The magnetization curve of the spin-1 XXZ sawtooth chain

Each cell n ∈ ℤ has spins aₙ and bₙ of length 1 (ħ = 1), and

H = H₀ − h Sᶻ_total, with H₀ = Σₙ [aˣₙbˣₙ + aʸₙbʸₙ + bˣₙaˣₙ₊₁ + bʸₙaʸₙ₊₁ + 1.5 (aᶻₙbᶻₙ + bᶻₙaᶻₙ₊₁ + aᶻₙaᶻₙ₊₁) + aˣₙaˣₙ₊₁ + aʸₙaʸₙ₊₁].

Bound M, the ground state's Sᶻ per cell, for h ≥ 0.

Bounds on energies, M and h are rounded outwards (lower ones down, upper ones up). Widths come from the printed bounds.

Let e(h) be the ground-state energy per cell. At h = 4.5, the translates of

K = aˣ₁bˣ₁ + aʸ₁bʸ₁ + bˣ₁aˣ₂ + bʸ₁aʸ₂ + 1.5 aᶻ₁bᶻ₁ + 1.5 bᶻ₁aᶻ₂ + aˣ₁aˣ₂ + aʸ₁aʸ₂ + 1.5 aᶻ₁aᶻ₂ − 2.25 aᶻ₁ − 2.25 aᶻ₂ − 4.5 bᶻ₁

add up to H. The lowest sectors of K begin at −5.049 for total Sᶻ = 0 (7 states), −6.855 for 1 (6), −6.25 for 2 (3) and −4.5 for 3 (1). The lowest is a root of 16λ⁴ + 212λ³ + 812λ² + 679λ − 542. So e(4.5) ≥ −6.855.

Below, L ≤ e comes in the same way from clusters of up to seven spins, with optimized weights. These are separate certificates, which are not printed, and L(4.5) = −6.432 improves on the bound from K. A matrix-product state with ⟨H₀⟩ ≤ ε and magnetization m (both rounded safely) gives e ≤ U = ε − hm, rounded up. Reversing all spins shows that M ≥ 0 for h > 0. A ground state at h is a trial state at h′, so (h′ − h)M ≤ U(h) − L(h′), and the best h′ on each side gives the last column. A cluster certificate proves M = 2 for h > 8.001.

h | ε | m | U | L | proved M
0 | −2.7464 | 0 | −2.7464 | −2.823 | within ±0.44
0.75 | −2.6197 | 0.48 | −2.9797 | −3.072 | 0.20 to 0.69
1.5 | −2.3465 | 0.7036 | −3.4019 | −3.495 | 0.43 to 1.01
2.25 | −1.8803 | 1 | −4.1303 | −4.182 | 0.84 to 1.03
3 | −1.8803 | 1 | −4.8803 | −4.921 | 0.93 to 1.04
3.75 | −1.8803 | 1 | −5.6303 | −5.668 | 0.96 to 1.07
4.5 | −1.8803 | 1 | −6.3803 | −6.432 | 0.97 to 1.14
5.25 | −0.6819 | 1.2337 | −7.1588 | −7.235 | 0.99 to 1.43
6 | 0.4673 | 1.4386 | −8.1643 | −8.226 | 1.23 to 1.59
6.75 | 1.5868 | 1.6146 | −9.3117 | −9.355 | 1.44 to 1.76
7.5 | 2.6649 | 1.7658 | −10.5786 | −10.62501 | 1.63 to 1.90
8.25 | 4.5 | 2 | −12 | −12 | 2

The trial energy −1.8803 − h exceeds L(1.5) by at most 0.115 and L(5.25) by at most 0.105, so 1 − 0.115/(h − 1.5) ≤ M ≤ 1 + 0.105/(5.25 − h) in between. For 2.8125 ≤ h ≤ 3.9375, this keeps M within 0.91 to 1.08, where 1 is 1/2 of saturation. The trial state at h = 2.25 has, averaged over n, ⟨aᶻₙ⟩ = 0.035, ⟨bᶻₙ⟩ = 0.965, ⟨aˣₙbˣₙ + aʸₙbʸₙ⟩ = −0.148, ⟨bˣₙaˣₙ₊₁ + bʸₙaʸₙ₊₁⟩ = −0.148, ⟨aᶻₙbᶻₙ⟩ = 0.016, ⟨bᶻₙaᶻₙ₊₁⟩ = 0.016, ⟨aˣₙaˣₙ₊₁ + aʸₙaʸₙ₊₁⟩ = −0.415 and ⟨aᶻₙaᶻₙ₊₁⟩ = −0.812.

At h = 3.75, the rows 2.25 and 4.5 give (−4.182 + 5.6303)/1.5 ≤ M ≤ (−5.6303 + 6.432)/0.75. That interval depends on the cluster (a run of sites in the order a₁, b₁, a₂, …) as follows.

best of up to three clusters of each length, by the sum of both L | L(2.25) | L(4.5) | M(3.75) | width, as a part of saturation | time
a₁b₁a₂ | −4.607 | −6.855 | 0.68 to 1.64 | 48% | 0.05 s
a₁…b₂ | −4.607 | −6.855 | 0.68 to 1.64 | 48% | 0.1 s
a₁…a₃ | −4.253 | −6.492 | 0.91 to 1.15 | 12% | 0.3 s
a₁…b₃ | −4.249 | −6.491 | 0.92 to 1.15 | 12% | 2 s
first table (up to 7 spins) | −4.182 | −6.432 | 0.96 to 1.07 | 5.5% | 2 s

The rounded table can't prove an exactly flat plateau, but it limits how wide one can be. A state of magnetization M has ⟨H₀⟩ ≥ L + hM for every row of the first table. To be a ground state it must lie at or below every trial energy, which is possible only between the fields listed here for chosen values of M.

M | ⟨H₀⟩ ≥ | lowest h | highest h
0 | −2.823 | 0 | (−2.6197 + 2.823)/0.48 ≤ 0.43
1 | −1.918 | (−1.918 + 2.3465)/(1 − 0.7036) ≥ 1.44 | (−0.6819 + 1.918)/(1.2337 − 1) ≤ 5.29